Weighted clusters for the spin-1/2 ring-exchange model on a 1/8-depleted body-centred cubic lattice, J = (1, 1, 0.6), K = 1

Spins 1/2 sit on an infinite body-centred cubic lattice with 1/8 of its sites removed. Its 3D cell has seven sites (A, B, C, D1 to D4), and D1(0,−1,0) is D1 shifted by (0,−1,0) cells. Each cell's 24 bonds form three symmetry classes:
class 1, J₁ = 1: A–D1, A–D1(0,−1,0), A–D2, A–D2(−1,0,0), A–D3, A–D3(0,−1,0), A–D4, A–D4(1,0,0) (making sheets)
class 2, J₂ = 1: B–D1, B–D1(1,0,0), B–D2, B–D2(0,1,0), B–D3, B–D3(1,0,0), B–D4(1,0,0), B–D4(1,1,0) (making sheets)
class 3, J₃ = 0.6: C–D1(0,0,1), C–D1(0,−1,1), C–D2, C–D2(−1,0,0), C–D3, C–D3(0,−1,0), C–D4(0,0,1), C–D4(1,0,1) (making sheets)
H = Σ J Sᵢ·Sⱼ + K Σ R counts each bond once, with K = 1 and ħ = 1. Each cell has a term R on the rings B–D1(1,0,0)–B(1,0,0)–D3(1,0,0) and B–D2(0,1,0)–B(0,1,0)–D4(1,1,0). It is the cyclic permutation of the four spins plus its inverse. Bound the ground-state energy per site, e.

Bounds are rounded outwards (lower ones down, upper ones up). Gaps and percentages come from the printed numbers.

Let c₁, c₂, c₃ be the means of ⟨S·S⟩ over each class and r that of ⟨R⟩ over the rings. Then e = (8/7)c₁ + (8/7)c₂ + (24/35)c₃ + (2/7)r. One bond has S·S = −3/4, 1/4 at total spin 0, 1, with levels −0.75, 0.25 in classes 1 and 2; −0.45, 0.15 in class 3. R lies between −2 and 2. Term by term, e ≥ −(16/7) × 0.75 − (8/7) × 0.45 − (2/7) × 2 = −2.8000.

Any state bounds e from above. These repeat a unit along the given cell vectors, perhaps with commuting or disjoint gates on top, so that interval arithmetic can evaluate them on the infinite lattice.
optimized unit | repeated by | e ≤
seven unentangled spins | (1,0,0) (0,1,0) (0,0,1) | −0.7428
one 14-site cluster | (1,0,0) (0,1,1) (0,1,−1) | −0.8421
one 14-site cluster joined by three 4-site and one 2-site gate | (1,1,0) (1,0,−1) (1,−1,0) | −0.9180

For Anderson's cluster bound, spread one cell's total couplings, 8 for c₁, 8 for c₂, 4.8 for c₃ and 2 for r, over the matching terms in a cluster, to make an operator W. Averaged over its symmetry copies, ⟨W⟩ = 7e in the ground state, so e ≥ λ/7 for its lowest eigenvalue λ. The weights can be tuned, and other terms added with weights that cancel over equivalent places, since neither changes that average. These are five of 34 clusters tried with tuned weights, each the best trade-off of bound and simplicity in its size range, except III, picked as a weaker contrast:
I, D1 with its six neighbours and one further site: D1, A, A(0,1,0), D3, B, B(−1,0,0), C(0,0,−1), C(0,1,−1)
II, a class-2 bond with eight of its twelve neighbours: B, D1, D3, B(−1,0,0), A, A(0,1,0), D4(1,0,0), D4(1,1,0), C(0,0,−1), C(0,1,−1)
III, a class-1 square with six of its 18 neighbours: A, D1, A(0,1,0), D3, B, B(−1,0,0), C, C(0,1,0), C(0,0,−1), C(0,1,−1)
IV, A with seven of its eight neighbours and five further sites: A, D1(0,−1,0), D2, D2(−1,0,0), D1, D4, D4(1,0,0), C(0,0,−1), D3(0,−1,0), B(0,−1,0), B(−1,−1,0), B, B(−1,0,0)
V, A with its eight neighbours and six further sites: A, D1, D2, D3, D4, D1(0,−1,0), D2(−1,0,0), D3(0,−1,0), D4(1,0,0), C, C(0,0,−1), B, B(−1,0,0), B(0,−1,0), B(−1,−1,0)

The table has certified lower bounds on e, with the number of free weights in brackets. The gap is from a row's best bound to the best trial state's energy, relative to 0.9894, that state's depth below the infinite-temperature energy 1/14.
cluster | sites | bonds by class | equal weights | tuned weights | added pair terms | added four-site terms | gap | seconds
I | 8 | 4+4+2 | −1.2605 | −1.2333 (2) | none free | −1.2326 (7) | 32% | 0.3
II | 10 | 6+6+4 | −1.3242 | −1.2217 (7) | −1.2215 (9) | −1.1915 (60) | 28% | 3
III | 10 | 4+4+4 | −1.2255 | none free | none free | none free | 31% | 0.2
IV | 13 | 7+14+4 | −1.1933 | −1.1594 (13) | −1.1478 (32) | not run | 23% | 4
V | 15 | 8+16+8 | −1.1222 | none free | none free | not run | 21% | 2

Number the sites of V from 1 to 15. Equal weights put 1 for c₁ on 1–2, 1–3, 1–4, 1–5, 1–6, 1–7, 1–8, 1–9; 0.5 for c₂ on 2–12, 2–13, 3–12, 3–14, 4–12, 4–13, 5–13, 5–15, 6–14, 6–15, 7–13, 7–15, 8–14, 8–15, 9–12, 9–14; 0.6 for c₃ on 2–11, 3–10, 4–10, 5–11, 6–11, 7–10, 8–10, 9–11; 0.5 for r on 13–2–12–4, 14–3–12–9, 15–6–14–8, 15–7–13–5. For total Sᶻ = 1/2, 3/2, 5/2, 7/2, 9/2, W's lowest levels are −7.8551, −7.8551, −7.2153, −6.0171, −4.1458, and no other sector goes below the least of them. Interval Cholesky factorization proves W ≥ −7.8551, so e ≥ −1.1222.

So −1.1222 ≤ e ≤ −0.9180, which is 0.1752 to 0.3794 below the unentangled state's −0.7428. Diagonalizing 14 sites with periods (1,1,0) (1,−1,0) (0,0,1) gives an uncertified −0.9817.
uncertified mean | optimum of cluster V | best trial state | difference × coefficient in e
c₁ | −0.2724 | −0.2766 | −0.0048
c₂ | −0.2394 | −0.2442 | −0.0055
c₃ | −0.3251 | −0.2595 | 0.0450
r | −1.1004 | −0.5073 | 0.1695
The last column adds up to 0.2042, which is cluster V's gap.

Retuning cluster IV, without added terms, at other values of K gives these bounds, beside its uncertified means:
K | e ≥ | c₁ | c₂ | c₃ | r
0.25 | −0.9999 | −0.31 | −0.35 | −0.36 | 0.04
0.5 | −1.0151 | −0.30 | −0.28 | −0.35 | −0.74
0.75 | −1.0817 | −0.29 | −0.26 | −0.34 | −1.02
1.25 | −1.2440 | −0.27 | −0.24 | −0.33 | −1.22
1.5 | −1.3330 | −0.26 | −0.24 | −0.32 | −1.27
2 | −1.5190 | −0.25 | −0.23 | −0.31 | −1.33
Used as a trial state at another K, the original ground state has energy e + ((2/7)r)(K − 1), which can't be below that row's bound. Since e ≤ −0.9180, K = 0.25 gives r ≤ (−0.9999 + 0.9180)/(−3/14) ≤ 0.383.